The three lowest ¹D levels of C⁴⁺, with all forces screened at κ = 0.06

Two electrons move in continuous space around a fixed nucleus of charge 6. In atomic units,
H = p₁²/2 + p₂²/2 − 6exp(−0.06r₁)/r₁ − 6exp(−0.06r₂)/r₂ + exp(−0.06r₁₂)/r₁₂.
The ¹D sector has L = 2, even parity and symmetry in the positions of 1 and 2. Its continuum starts at E∞, the screened 1s energy of C⁵⁺. Enclose its lowest levels E₁ ≤ E₂ ≤ E₃, relative to the binding energies Bₖ = E∞ − Eₖ, taking the bound on E₄ from a homotopy.

Bounds and the final ranges are rounded outwards (lower ends down, upper ends up), but Ritz values along the path to the nearest. Gaps, shortfalls and margins come from the printed numbers, unless stated otherwise.

The start. Dropping exp(−0.06r₁₂)/r₁₂ leaves H(0), two electrons in −6exp(−0.06r)/r. Counting nodes in interval arithmetic gives −17.64268225 ≤ E∞ ≤ −17.64268224. Every other orbital lies above −4.2, and twice that exceeds E∞, so below E∞ one electron stays in 1s. Screening raises a level by between 0 and 0.36:
orbital | Coulomb | screened ≥ | Coulomb + 0.36
3d | −2.00000 | −1.65822 | −1.64000
4d | −1.12500 | −0.80021 | −0.76500
5d | −0.72000 | −0.41559 | −0.36000
6d | −0.50000 | −0.21859 | −0.14000
7d | −0.36735 | −0.11089 | −0.00735
8d | −0.28125 | −0.05103 | 0.07875
9d | −0.22222 | −0.01901 | 0.13778
Adding E∞, the lowest ¹D levels of H(0) are at least −19.3010 (1s3d), −18.4429 (1s4d), −18.0583 (1s5d), −17.8613 (1s6d), −17.7536 (1s7d), −17.6938 (1s8d) and −17.6617 (1s9d).

The homotopy. H(t) = H(0) + t exp(−0.06r₁₂)/r₁₂ increases with t, so a lower bound on a level holds for all later t. Each step picks a t at which level j is still under the known bound ρ on level j + 1, and bounds level j by Temple's inequality, Eⱼ ≥ ⟨H⟩ − σ²/(ρ − ⟨H⟩), for a function of 147 terms with variance σ². It starts from H(0)'s level 7, and rounds each bound down:
t | known | ⟨H(t)⟩ | σ² | new
0.94 | E₇ ≥ −17.6617 | −17.66435 | 6.22e-6 | E₆ ≥ −17.6667
1 | E₆ ≥ −17.6667 | −17.69794 | 1.73e-5 | E₅ ≥ −17.6985
1 | E₅ ≥ −17.6985 | −17.75545 | 6.46e-4 | E₄ ≥ −17.7668
So the index falls from 7 to 4, and that level's Ritz value at t = 1 is −17.7665.

The lowest Ritz values along the path, in the homotopy's space of 147 terms:
t | E₁ | E₂ | E₃ | E₄ | E₅
0 | −19.3009 | −18.4429 | −18.0583 | −17.8613 | −17.7536
0.25 | −19.1525 | −18.3659 | −18.0142 | −17.8350 | −17.7378
0.5 | −19.0113 | −18.2929 | −17.9727 | −17.8105 | −17.7234
0.75 | −18.8770 | −18.2239 | −17.9337 | −17.7877 | −17.7101
1 | −18.7498 | −18.1587 | −17.8972 | −17.7665 | −17.6981

Temple and Lehmann. Take the bound on E₄ as ρ = −17.7668. No level lies between E₃ and ρ, so (H − E₃)(H + 17.7668) ≥ 0. Any ψ with ⟨H⟩ < −17.7668 and variance σ² then gives E₃ ≥ ⟨H⟩ − σ²/(−17.7668 − ⟨H⟩). Temple's bound uses the third Rayleigh–Ritz function, and Lehmann's the function that maximizes the right-hand side, among
ψ = [w₂²P(Ω) + w₁w₂P(Ω − 2) + w₁²P(Ω − 4)] exp(−6r₁ − 0.77r₂) + [w₂²P(Ω − 2) + w₁w₂P(Ω − 3)] exp(−6r₁ − 6r₂) + (1 ↔ 2),
where wⱼ = xⱼ + iyⱼ, and each P(n) is any polynomial of degree n in r₁, r₂, r₁₂ (absent for n < 0). The table gives the Ritz upper bound, that function's variance, the two lower bounds, and the gap from Lehmann to Ritz.
Ω | terms | Ritz | σ² | Temple | Lehmann | gap/B₃ | seconds
1 | 4 | −0.25 | 109 | – | – | – | 0.08
2 | 12 | −17.865 | 0.0124 | −18.00 | −17.913 | 0.19 | 0.3
3 | 29 | −17.889 | 0.0179 | −18.04 | −17.902 | 0.051 | 0.6
4 | 59 | −17.8961 | 0.00646 | −17.947 | −17.8980 | 0.0075 | 1
5 | 107 | −17.89715 | 8.75e-4 | −17.9039 | −17.89774 | 0.0023 | 3
6 | 177 | −17.897235 | 7.65e-5 | −17.89783 | −17.897321 | 3.4e-4 | 7
Up to Ω = 1 the Ritz value exceeds −17.7668, so no lower bound is given. Interval arithmetic certifies −17.897321 ≤ E₃ ≤ −17.897235, and the upper bound gives the scale B₃ ≈ 0.2546.

A certificate of 10 terms:
ψ = (1 − 1.013r₂ + 0.295r₂² + 0.0001194r₂r₁₂ − 0.02503r₂³ − 0.00001105r₂r₁₂²) w₂² exp(−6r₁ − 0.77r₂) + (−1.851r₂ − 0.2129r₁ + 0.7938r₁₂) w₂² exp(−6r₁ − 6r₂) + (−0.05542) w₁w₂ exp(−6r₁ − 6r₂) + (1 ↔ 2)
has ⟨H⟩ ≈ −17.80915 and σ² ≈ 0.003916. Subtracting 0.003916/0.04235 gives E₃ ≥ −17.9017, which is 0.018 B₃ short of the upper bound. Refitting without each term in turn, with unrounded coefficients, multiplies the shortfall by 1.4, 1.7, 2.1, 1.0, 2.8, 1.0, 1.2, 1.0, 1.1, 1.0.

Uncertified moments of three trial functions for E₃, where a cusp is the mean logarithmic slope of ψ at contact:
function | Ritz, Ω = 2 | Lehmann, Ω = 2 | Ritz, Ω = 6
⟨r₁⟩ = ⟨r₂⟩ | 4.799 | 4.808 | 3.742
⟨r₁₂⟩ | 9.352 | 9.370 | 7.239
⟨1/r₁₂⟩ | 0.1277 | 0.1196 | 0.1899
cusp in r₁ (Kato's value: −6) | −6.000 | −6.000 | −6.000

Level 2. The lower bound on E₃, rounded down, now serves as ρ = −17.898, with
ψ = [w₂²P(Ω) + w₁w₂P(Ω − 2) + w₁²P(Ω − 4)] exp(−6r₁ − 1.6r₂) + [w₂²P(Ω − 2) + w₁w₂P(Ω − 3)] exp(−6r₁ − 6r₂) + (1 ↔ 2).
Ω | terms | Ritz | σ² | Temple | Lehmann | gap/B₂ | seconds
1 | 4 | −18.018 | 0.198 | −19.7 | −18.76 | 1.4 | 0.09
2 | 12 | −18.1446 | 0.0408 | −18.32 | −18.202 | 0.11 | 0.3
3 | 29 | −18.15754 | 0.00765 | −18.188 | −18.1647 | 0.014 | 0.8
4 | 59 | −18.15866 | 7.19e-4 | −18.1615 | −18.15927 | 0.0012 | 2
5 | 107 | −18.158730 | 5.36e-5 | −18.15894 | −18.158777 | 9.1e-5 | 4
6 | 177 | −18.1587331 | 3.19e-6 | −18.158746 | −18.1587365 | 6.6e-6 | 5
At Ω = 2, by the unrounded values, Lehmann gives up about 0.0048 in ⟨H⟩ to cut σ² from 0.0408 to 0.0148. So −18.1587365 ≤ E₂ ≤ −18.1587331, and the upper bound gives the scale B₂ ≈ 0.5161.

A certificate of 9 terms:
ψ = (1 − 0.14r₂ − 0.1r₁r₂ + 0.1r₁r₁₂ − 0.049r₂³ + 0.018r₁r₂² − 0.018r₁r₁₂²) w₂² exp(−6r₁ − 1.6r₂) + (−0.99r₂ + 0.75r₁₂) w₂² exp(−6r₁ − 6r₂) + (1 ↔ 2)
has ⟨H⟩ ≈ −18.1550 and σ² ≈ 0.00395. Subtracting 0.00395/0.257 gives E₂ ≥ −18.171, which is 0.024 B₂ short of the upper bound. Refitted without each term in turn, the shortfall grows by factors of 9.5, 1.4, 1.6, 1.6, 52, 1.4, 1.4, 1.2, 1.7.

What mattered for E₂. With the space at Ω = 5 restricted in one way at a time, the unrounded bounds lie this far from the unrounded Ritz value at Ω = 6, in units of B₂:
restriction | terms | Ritz above | Lehmann below
full space | 107 | 6.2e-6 | 8.4e-5
without exp(−6r₁ − 6r₂) | 80 | 3.9e-5 | 0.0033
no r₁₂ in P | 48 | 2.4e-4 | 0.022
even powers of r₁₂ in P | 68 | 4.0e-5 | 0.011
P linear in r₁₂ | 78 | 1.2e-5 | 0.0022
P quadratic in r₁₂ | 95 | 6.4e-6 | 2.5e-4
only the factor w₂² | 76 | 4.5e-5 | 0.0030

Level 1. The lower bound on E₂, rounded down, now serves as ρ = −18.159, with
ψ = [w₂²P(Ω) + w₁w₂P(Ω − 2) + w₁²P(Ω − 4)] exp(−6r₁ − 2.8r₂) + [w₂²P(Ω − 2) + w₁w₂P(Ω − 3)] exp(−6r₁ − 6r₂) + (1 ↔ 2).
Ω | terms | Ritz | σ² | Temple | Lehmann | gap/B₁ | seconds
0 | 1 | −18.0 | 2.16 | – | – | – | 0.03
1 | 4 | −18.62 | 0.460 | −19.62 | −19.12 | 0.45 | 0.05
2 | 12 | −18.731 | 0.135 | −18.97 | −18.772 | 0.037 | 0.2
3 | 29 | −18.7478 | 0.0232 | −18.788 | −18.7515 | 0.0033 | 0.7
4 | 59 | −18.749646 | 0.00269 | −18.7543 | −18.74993 | 2.6e-4 | 2
5 | 107 | −18.749791 | 2.29e-4 | −18.75018 | −18.749812 | 1.9e-5 | 3
6 | 177 | −18.7498011 | 1.62e-5 | −18.749829 | −18.7498027 | 1.4e-6 | 7
Up to Ω = 0 the Ritz value exceeds −18.159, so no lower bound is given. At Ω = 2, by the unrounded values, Lehmann gives up about 0.016 in ⟨H⟩ to cut σ² from 0.135 to 0.0313. So −18.7498027 ≤ E₁ ≤ −18.7498011, and the upper bound gives the scale B₁ ≈ 1.107.

A certificate of 8 terms:
ψ = (r₂ − 0.43r₂² − 0.078r₁r₂ + 0.011r₂r₁₂ + 0.077r₁r₁₂ + 0.3r₂³) w₂² exp(−6r₁ − 2.8r₂) + (0.28 + 0.18r₁₂) w₂² exp(−6r₁ − 6r₂) + (1 ↔ 2)
has ⟨H⟩ ≈ −18.74112 and σ² ≈ 0.00968. Subtracting 0.00968/0.58212 gives E₁ ≥ −18.7578, which is 0.0072 B₁ short of the upper bound. Refitted without each term in turn, the shortfall grows by factors of 38, 4.3, 1.6, 1.2, 1.6, 12, 5.3, 1.5.

Where the slack in E₁ is. By quadrature, each range of the larger distance holds these shares of the Ritz function's probability and variance:
max(r₁, r₂) | probability at Ω = 5 | σ² at Ω = 2 | σ² at Ω = 5
below 0.08 | < 0.1% | 0.2% | 2.1%
0.08 to 0.4 | < 0.1% | 52.6% | 61.5%
0.4 to 2 | 49.3% | 36.0% | 27.1%
2 to 5 | 50.4% | 11.1% | 6.1%
above 5 | 0.3% | 0.1% | 3.2%

What the starting level buys:
start at t = 0 | steps in t | E₄ ≥ | margin over E₃'s upper bound, in B₃
E₄ ≥ −17.8613 | none | −17.8613 | 0.14
E₅ ≥ −17.7536 | 1 | −17.7685 | 0.51
E₆ ≥ −17.6938 | 1, 1 | −17.767 | 0.51
E₇ ≥ −17.6617 | 0.94, 1, 1 | −17.7668 | 0.51

What follows. One unit of energy is about 27.211 eV, and the approximate values come from the lower ends. The last 2 columns show how far each lower bound falls short of the best upper one, divided by that level's scale.
k | Bₖ | ≈ Bₖ in eV | H(0) | Lehmann
1 | 1.1071188 to 1.1071205 | 30.1 | 0.50 | 1.4e-6
2 | 0.5160508 to 0.5160543 | 14.0 | 0.55 | 6.6e-6
3 | 0.254552 to 0.254639 | 6.93 | 0.63 | 3.4e-4
The fourth ¹D level is bound by at most 0.13.